27 free fermions in a polyomino of 16 squares

· A B C D
E F · G H
I J K L M
N O P · ·

A to P are unit squares. Spinless fermions fill the lowest 27 levels λₙ of the continuum −∇² in their union, which has hard walls. Bound each level and the total energy. Is Weyl's two-term formula a bound?

Bounds are rounded outwards (lower ones down, upper ones up). Gaps and percentages come from the printed numbers.

With area 16, the Li–Yau bound on the sum is 2π×27²/16 ≥ 286.2. Cutting the region into rectangles, and freeing each side that isn't entirely wall, lowers every level. A rectangle's levels are π² times the sum of (half-waves/length)² along x and y:

piece | size | hard on | levels/π²
A | 1×1 | left, top | (1/2)² + (1/2)² = 1/2; too high: (1/2)² + (3/2)² = 5/2
B | 1×1 | bottom, top | 0 + 1 = 1; 1 + 1 = 2; too high: 0 + 2² = 4
CDGHLM | 2×3 | right, bottom, top | (1/4)² + (1/3)² = 25/144; (1/4)² + (2/3)² = 73/144; (3/4)² + (1/3)² = 97/144; (3/4)² + (2/3)² = 145/144; (1/4)² + 1 = 17/16; (3/4)² + 1 = 25/16; (5/4)² + (1/3)² = 241/144; (1/4)² + (4/3)² = 265/144; (5/4)² + (2/3)² = 289/144; too high: (3/4)² + (4/3)² = 337/144
EF | 2×1 | left, right | (1/2)² + 0 = 1/4; 1 + 0 = 1; (1/2)² + 1 = 5/4; 1 + 1 = 2; (3/2)² + 0 = 9/4; too high: (3/2)² + 1 = 13/4
IJKNOP | 3×2 | left, bottom | (1/6)² + (1/4)² = 13/144; (1/2)² + (1/4)² = 5/16; (1/6)² + (3/4)² = 85/144; (5/6)² + (1/4)² = 109/144; (1/2)² + (3/4)² = 13/16; (5/6)² + (3/4)² = 181/144; (7/6)² + (1/4)² = 205/144; (1/6)² + (5/4)² = 229/144; (1/2)² + (5/4)² = 29/16; (7/6)² + (3/4)² = 277/144; too high: (5/6)² + (5/4)² = 325/144

Hard partitions raise every level:

piece | size | levels/π²
AB, EF | 2×1 | (1/2)² + 1 = 5/4; 1 + 1 = 2; (3/2)² + 1 = 13/4; too high: (1/2)² + 2² = 17/4
CDGHLM | 2×3 | (1/2)² + (1/3)² = 13/36; (1/2)² + (2/3)² = 25/36; 1 + (1/3)² = 10/9; (1/2)² + 1 = 5/4; 1 + (2/3)² = 13/9; 1 + 1 = 2; (1/2)² + (4/3)² = 73/36; (3/2)² + (1/3)² = 85/36; (3/2)² + (2/3)² = 97/36; 1 + (4/3)² = 25/9; (1/2)² + (5/3)² = 109/36; (3/2)² + 1 = 13/4; too high: 1 + (5/3)² = 34/9
IJKNOP | 3×2 | (1/3)² + (1/2)² = 13/36; (2/3)² + (1/2)² = 25/36; (1/3)² + 1 = 10/9; 1 + (1/2)² = 5/4; (2/3)² + 1 = 13/9; 1 + 1 = 2; (4/3)² + (1/2)² = 73/36; (1/3)² + (3/2)² = 85/36; (2/3)² + (3/2)² = 97/36; (4/3)² + 1 = 25/9; (5/3)² + (1/2)² = 109/36; 1 + (3/2)² = 13/4; too high: (5/3)² + 1 = 34/9

Crouzeix–Raviart levels μₙ on triangles of diameter at most h give 1/λₙ ≤ 1/μₙ + (0.1893h)² (Liu). This proves λ₃₁ ≥ 30.7, which lets the Lehmann–Goerisch method turn 30 piecewise polynomial Ritz functions into lower bounds. Level by level, there are four lower bounds and two upper ones:

n | ≥ cut | ≥ enclosing 5×4 box | ≥ Liu | ≥ Lehmann | ≤ Ritz | ≤ partitioned
1 | 0.89 | 1.01 | 2.65 | 2.66319 | 2.66320 | 3.57
2 | 1.71 | 2.19 | 3.39 | 3.40403 | 3.40405 | 3.57
3 | 2.46 | 2.86 | 5.25 | 5.27946 | 5.27948 | 6.86
4 | 3.08 | 4.04 | 6.30 | 6.33293 | 6.33294 | 6.86
5 | 4.93 | 4.16 | 6.78 | 6.82351 | 6.82353 | 10.97
6 | 5.00 | 5.94 | 9.12 | 9.20585 | 9.20589 | 10.97
7 | 5.82 | 6.02 | 9.44 | 9.52736 | 9.52739 | 12.34
8 | 6.64 | 6.93 | 10.41 | 10.48733 | 10.48736 | 12.34
9 | 7.47 | 7.13 | 11.07 | 11.15112 | 11.15115 | 12.34
10 | 8.01 | 8.78 | 11.47 | 11.54170 | 11.54172 | 12.34
11 | 9.86 | 9.10 | 12.06 | 12.12636 | 12.12638 | 14.26
12 | 9.86 | 10.26 | 13.19 | 13.27464 | 13.27467 | 14.26
13 | 9.93 | 10.48 | 14.42 | 14.50395 | 14.50397 | 19.74
14 | 10.48 | 11.44 | 15.32 | 15.42326 | 15.42328 | 19.74
15 | 12.33 | 11.86 | 16.68 | 16.81682 | 16.81686 | 19.74
16 | 12.40 | 12.33 | 18.05 | 18.21887 | 18.21892 | 19.74
17 | 14.05 | 13.42 | 19.30 | 19.49379 | 19.49384 | 20.02
18 | 15.42 | 14.82 | 19.60 | 19.73920 | 19.73921 | 20.02
19 | 15.69 | 15.42 | 19.75 | 19.92446 | 19.92449 | 23.31
20 | 16.51 | 15.81 | 21.76 | 21.99876 | 21.99888 | 23.31
21 | 17.88 | 16.18 | 21.87 | 22.09178 | 22.09192 | 26.60
22 | 18.16 | 16.67 | 23.42 | 23.69963 | 23.69978 | 26.60
23 | 18.98 | 17.00 | 24.41 | 24.65734 | 24.65762 | 27.42
24 | 19.73 | 18.97 | 24.94 | 25.21668 | 25.21694 | 27.42
25 | 19.73 | 19.73 | 26.02 | 26.37694 | 26.37737 | 29.89
26 | 19.80 | 19.76 | 26.56 | 26.86609 | 26.86671 | 29.89
27 | 22.20 | 19.96 | 27.97 | 28.30161 | 28.30310 | 32.08

Below, bracketing sums the cut and partitioned columns, and the finer Liu row and the last row sum theirs. The other rows are separate runs. Rows with a polynomial degree use Lehmann–Goerisch and Ritz, on meshes that are plain or graded towards the re-entrant corners. Liu's totals are compared with the last upper bound.

method | size | total ≥ | total ≤ | gap/upper | time
bracketing | 5 and 4 pieces | 309 | 487 | 37% | –
Liu, h = 0.35 | 724 edges | 375.2 | – | 12% | 0.2 s
Liu, h = 0.088 | 12112 edges | 421.2 | – | 0.93% | 4.0 s
degree 2 | 212 functions | no bound, as Ritz value 30 is 31.47 | 442.6 | – | 20 ms
degree 3 | 510 functions | 418.4 | 426.4 | 1.9% | 60 ms
degree 3, graded | 1122 functions | 422.4 | 425.7 | 0.78% | 0.2 s
degree 5, graded | 4970 functions | 425.1466 | 425.1507 | 0.00096% | 0.9 s

With perimeter 22, Weyl's (16λ − 22√λ)/(4π) = n − 1/2 gives 2.62, 3.89, 5.05, 6.16, 7.23, 8.28, 9.30, 10.3, 11.3, 12.3, 13.3, 14.2, 15.2, 16.1, 17.1, 18.0, 18.9, 19.9, 20.8, 21.7, 22.6, 23.6, 24.5, 25.4, 26.3, 27.2, 28.1. It is over 0.6% too high for n = 2, 5, 9, 10, 11, 12, 13, 14, 15, 18, 19, 21, 24 and 26 and over 0.6% too low for n = 1, 3, 4, 6, 7, 8, 16, 17, 20, 23 and 27, so it bounds the levels from neither side. Its total is 429.